Ground-state bootstrap of a tetrahedron of quartic oscillators

On the whole of ℝ⁴, with ħ = 1, H = ½(p_x² + p_y² + p_z² + p_w²) + V and
  V = 0.5(x² + y² + z² + w²) + (x⁴ + y⁴ + z⁴ + w⁴) + 0.5(xw + xy + xz + yw + yz + zw).
Bound the ground energy E₀ on both sides.

Bounds, including derived ones, are rounded outwards (lower ones down, upper ones up). Widths, growth factors and percentages come from the printed numbers, and keep two significant digits.

Expanded, V = x⁴ + y⁴ + z⁴ + w⁴ + 0.5x² + 0.5xy + 0.5xz + 0.5xw + 0.5y² + 0.5yz + 0.5yw + 0.5z² + 0.5zw + 0.5w². The ground state is invariant under (x, y, z, w) → (−x, −y, −z, −w), (z, w) → (w, z), (y, z) → (z, y) and (x, y) → (y, x). The partial derivatives of V are
  V_x = 4x³ + x + 0.5y + 0.5z + 0.5w
  V_y = 4y³ + 0.5x + y + 0.5z + 0.5w
  V_z = 4z³ + 0.5x + 0.5y + z + 0.5w
  V_w = 4w³ + 0.5x + 0.5y + 0.5z + w
Stationarity, ⟨[H, O]⟩ = 0, gives
  O = xp_x: ⟨p_x²⟩ = 4⟨x⁴⟩ + ⟨x²⟩ + 0.5⟨xy⟩ + 0.5⟨xz⟩ + 0.5⟨xw⟩
So E₀ = ⟨ε⟩, with ε = 3x⁴ + 3y⁴ + 3z⁴ + 3w⁴ + x² + xy + xz + xw + y² + yz + yw + z² + zw + w².

Every state has ⟨O†O⟩ ≥ 0, and the ground state also has ⟨O†[H, O]⟩ ≥ 0, as O cannot lower its energy. For O = ∂_x + W, with a polynomial W, these are ⟨P⟩ ≥ 0 and ⟨N⟩ ≥ 0, where
  P = xV_x + W² − W_x, N = ½V_xx − 2WV_x + 0.5|∇W|², and likewise in the other variables.

From below:
  O = ∂_x + 1.5x + 0.1y + 0.1z + 0.1w: P₁ = 4x⁴ + 3.25x² + 0.8xy + 0.8xz + 0.8xw + 0.01y² + 0.02yz + 0.02yw + 0.01z² + 0.02zw + 0.01w² − 1.5
  O = ∂_y + 0.1x + 1.5y + 0.1z + 0.1w: P₂ = 4y⁴ + 0.01x² + 0.8xy + 0.02xz + 0.02xw + 3.25y² + 0.8yz + 0.8yw + 0.01z² + 0.02zw + 0.01w² − 1.5
  O = ∂_z + 0.1x + 0.1y + 1.5z + 0.1w: P₃ = 4z⁴ + 0.01x² + 0.02xy + 0.8xz + 0.02xw + 0.01y² + 0.8yz + 0.02yw + 3.25z² + 0.8zw + 0.01w² − 1.5
  O = ∂_w + 0.1x + 0.1y + 0.1z + 1.5w: P₄ = 4w⁴ + 0.01x² + 0.02xy + 0.02xz + 0.8xw + 0.01y² + 0.02yz + 0.8yw + 0.01z² + 0.8zw + 3.25w² − 1.5
  ε − 0.5P₁ − 0.5P₂ − 0.5P₃ − 0.5P₄ = x⁴ + y⁴ + z⁴ + w⁴ − 0.64x² + 0.18xy + 0.18xz + 0.18xw − 0.64y² + 0.18yz + 0.18yw − 0.64z² + 0.18zw − 0.64w² + 3
This is 2.44 plus a sum of squares, whose exact Gram matrix has size 11.
Hence E₀ ≥ 2.44.

From above:
  O = ∂_x + 2.6x: N₅ = −20.8x⁴ + 0.8x² − 2.6xy − 2.6xz − 2.6xw + 3.88
  O = ∂_y + 2.6y: N₆ = −20.8y⁴ − 2.6xy + 0.8y² − 2.6yz − 2.6yw + 3.88
  O = ∂_z + 2.6z: N₇ = −20.8z⁴ − 2.6xz − 2.6yz + 0.8z² − 2.6zw + 3.88
  O = ∂_w + 2.6w: N₈ = −20.8w⁴ − 2.6xw − 2.6yw − 2.6zw + 0.8w² + 3.88
  −ε − 0.2N₅ − 0.2N₆ − 0.2N₇ − 0.2N₈ = 1.16x⁴ + 1.16y⁴ + 1.16z⁴ + 1.16w⁴ − 1.16x² + 0.04xy + 0.04xz + 0.04xw − 1.16y² + 0.04yz + 0.04yw − 1.16z² + 0.04zw − 1.16w² − 3.104
This is −4.35 plus a sum of squares, whose exact Gram matrix has size 11.
Hence E₀ ≤ 4.35.

Give weight 1 to x, y, z and w and weight 2 to each momentum. Both conditions, for all O up to a total weight, and stationarity, for products of two such O, form a semidefinite program in the moments. Its least and greatest ⟨H⟩ bound E₀, and its duals are checked exactly. The width between the bounds is relative to the zero-point energy, E₀ − min V ≈ 3.19.

constraints | free moments | lower | upper | width | seconds
⟨V⟩ with position moments only | 7 | −0.0001 | none | — | 0.03
weight 2, without ⟨O†[H, O]⟩ ≥ 0 | 7 | 2.56 | none | — | 0.05
weight 2 (19 operators) | 7 | 2.56 | 4.27 | 0.54 | 0.08
weight 3 (55 operators) | 18 | 3.1875 | 3.252 | 0.020 | 0.3
weight 4 (140 operators) | 40 | 3.192207 | 3.19300 | 2.5×10⁻⁴ | 1
weight 5 (316 operators) | 83 | 3.19222587 | 3.19222670 | 2.6×10⁻⁷ | 7

Trial states give E₀ ≤ 3.216 (Hartree product) and E₀ ≤ 3.19222593 (15 oscillator states a variable). The bootstrap's upper bound passes the first at weight 4.

With constraints left out at weight 4, each bound's distance from the opposite end of the best interval, [3.19222587, 3.19222593], grows by the factor in brackets:

restriction | lower | upper
momenta appear in no product | 3.178 (×750) | 4.21 (×1300)
no product of two momenta | 3.19206 (×8.8) | 3.19307 (×1.1)
no O above weight 2 mixes variables | 3.19210 (×6.7) | 3.1936 (×1.8)
⟨O†O⟩ only without momenta | 2.77 (×22000) | 3.34 (×190)
⟨O†[H, O]⟩ ≥ 0 only to weight 3, stationarity kept | 3.1875 (×250) | 3.252 (×77)

The same constraints bound other means. The further columns are uncertified.

mean of | certified at weight 4 | a loose optimum at weight 2, without ⟨O†[H, O]⟩ ≥ 0 | Hartree product state
x² | [0.26009, 0.26048] | 0.3389 | 0.26
xy | [−0.01452, −0.01443] | −0.028 | 0 within 10⁻⁴
x⁴ | [0.18644, 0.18661] | 0.1149 | 0.18
p_x² | [0.98450, 0.98486] | 0.76 | 0.99

The loose optimum has ⟨x⁴⟩/⟨x²⟩² = 1.00, as if |x| took a single value, while the true ratio is in [2.747, 2.759]. A Gaussian with variances 0.25, 0.25, 0.25 and 0.25 gives E₀ ≤ 3.2500, above the best upper bound by 1.8% of the zero-point energy. The harmonic approximation min V + ½Σω, with min V ≈ 0 and ω ≈ 0.71, 0.71, 0.71, 1.58, gives 1.855, which is provably too low.